A three-state model of the π population of O1 in furazan, bounded by hand

Furazan, C₂H₂N₂O, is the planar ring O–N–CH–CH–N, numbered 1 to 5 in that order. The ring atoms lie on a circle in the yz plane, with z pointing from its centre to O1 and numbers increasing from +z towards +y, and outside bonds are radial. Its bonds, and their symmetric copies, are O1–N2 = 1.36, N2–C3 = 1.30, C3–C4 = 1.44 and C–H = 1.09 Å. Take the Coulomb Hamiltonian Ĥ of 6 π electrons (30 more are frozen) in 5 orbitals: π₁² π₂² π₃² of Hartree–Fock (RHF) in cc-pVDZ, and the 2 virtual π combinations closest to the STO-3G space. A is the π population of O1, the number of electrons in its atomic orbital. Atomic orbitals are the valence STO-3G functions, projected on the active orbitals and Löwdin-orthogonalized.

Keep only the RHF determinant Φ and the normalized parts π₃² → π₄² of ĤΦ and π₂ → π₄ of AΦ. In that order, rounding defines a finite model. With rows separated by semicolons, the energy above Φ's, in 0.01 Eh, is
H = [0, 10, 0; 10, 64, −5; 0, −5, 42],
and A = 1.7651 + 0.01B, with
B = [0, 0, 28; 0, 23, 0; 28, 0, −23].
Enclose ⟨B⟩ in the lowest eigenvector ψ of H, whose eigenvalue is E₀. Bounds are rounded outwards.

The bounds on s² and 2sΔ, and the second proof's energy U, are rounded up before they are used. Widths and the percentage come from the printed numbers.

Without its first row and column, H has Gershgorin discs that start at 64 − 5 = 59 and 42 − 5 = 37. By interlacing, its second eigenvalue is at least β = 37. The discs of B give −51 ≤ B ≤ 28. A trial vector with mean energy U and variance σ² is within an angle of ψ whose sine s obeys s² ≤ σ²/(σ² + (β − U)²). If B has mean b and variance Δ² in it, splitting ψ along and across it gives b − 2sΔ − s²(b + 51) ≤ ⟨B⟩ ≤ b + 2sΔ + s²(28 − b).

Φ itself has U = b = 0, σ² = 10² = 100 and Δ² = 28² = 784. So s² ≤ 100/(100 + 37²) ≈ 0.0681, 2sΔ ≤ 14.7, and ⟨B⟩ lies in [−19, 17].

First-order perturbation theory gives (1, −10/64, 0/42), and 20 times that rounds to v = (20, −3, 0). Then v·v = 409, Hv = (−30, 8, 15) and Bv = (0, −69, 560), so U = −624/409 ≈ −1.525672, σ² = 1189/409 − U² ≈ 0.57941, b = 207/409 ≈ 0.506 and Δ² = 318361/409 − b² ≈ 778.1. So s² ≤ 0.57941/(0.57941 + 38.526²) ≈ 0.000391, 2sΔ ≤ 1.11, and ⟨B⟩ lies in [−0.7, 1.7].

Correcting each entry but the first by its residual over H_ii − U gives (20, −3 − 3.4/65.5, −15/43.5), and 5 times that rounds to v = (100, −15, −2). Then v·v = 10229, Hv = (−150, 50, −9) and Bv = (−56, −345, 2846), so U = −15732/10229 ≈ −1.5379803, σ² = 25081/10229 − U² ≈ 0.086567, b = −6117/10229 ≈ −0.598 and Δ² = 8221877/10229 − b² ≈ 803.4. So s² ≤ 0.086567/(0.086567 + 38.538²) ≈ 5.83×10⁻⁵, 2sΔ ≤ 0.433, and ⟨B⟩ lies in [−1.04, −0.16].

Correcting each entry but the first by its residual over H_ii − U gives (100, −15 − 26.9/65.5, −2 + 12.1/43.5), and 5 times that rounds to v = (500, −77, −9). Then v·v = 256010, Hv = (−770, 117, 7) and Bv = (−252, −1771, 14207), so U = −394072/256010 ≈ −1.539283622, σ² = 606638/256010 − U² ≈ 0.00019306, b = −117496/256010 ≈ −0.459 and Δ² = 205038794/256010 − b² ≈ 800.7. So s² ≤ 0.00019306/(0.00019306 + 38.539²) ≈ 1.30×10⁻⁷, 2sΔ ≤ 0.0205, and ⟨B⟩ lies in [−0.480, −0.438].

A second proof needs no gap. If H + λB − L is positive, its mean in ψ gives λ⟨B⟩ ≥ L − E₀ ≥ L − U, with U = −1.53928 from the last v. Each L is just under the lowest eigenvalue of H + λB, found numerically, at the best of 12 round λ of each sign. For λ = 0.001 and L = −1.53976 that matrix is [1.53976, 10, 0.028; 10, 65.56276, −5; 0.028, −5, 43.51676]. Eliminating from the last row up, exactly but shown rounded, leaves [1.539742, 10.003217; 10.003217, 64.988269], and finally 1.539742 − 10.003217²/64.988269 ≈ 1×10⁻⁵. All pivots are positive, so ⟨B⟩ ≥ (−1.53976 + 1.53928)/0.001 = −0.48.

For λ = −0.001 and L = −1.53887 that matrix is [1.53887, 10, −0.028; 10, 65.51587, −5; −0.028, −5, 43.56187]. Eliminating from the last row up, exactly but shown rounded, leaves [1.538852, 9.996786; 9.996786, 64.941974], and finally 1.538852 − 9.996786²/64.941974 ≈ 5×10⁻⁶. All pivots are positive, so ⟨B⟩ ≤ (−1.53887 + 1.53928)/(−0.001) = −0.41.

The first proof's best interval is 1.7 times narrower than the second's. Together they put ⟨B⟩ in [−0.48, −0.438], and this model's ⟨A⟩ in [1.7603, 1.76072]. Diagonalization (uncertified) gives E₀ = −1.53929, a second eigenvalue of 41.0 against β = 37, and ⟨B⟩ = −0.442, of whose size the width is 9.5%. With all ¹A₁ states of these orbitals, ⟨A⟩ would be 1.776; the bounds cover neither the truncation nor the rounding.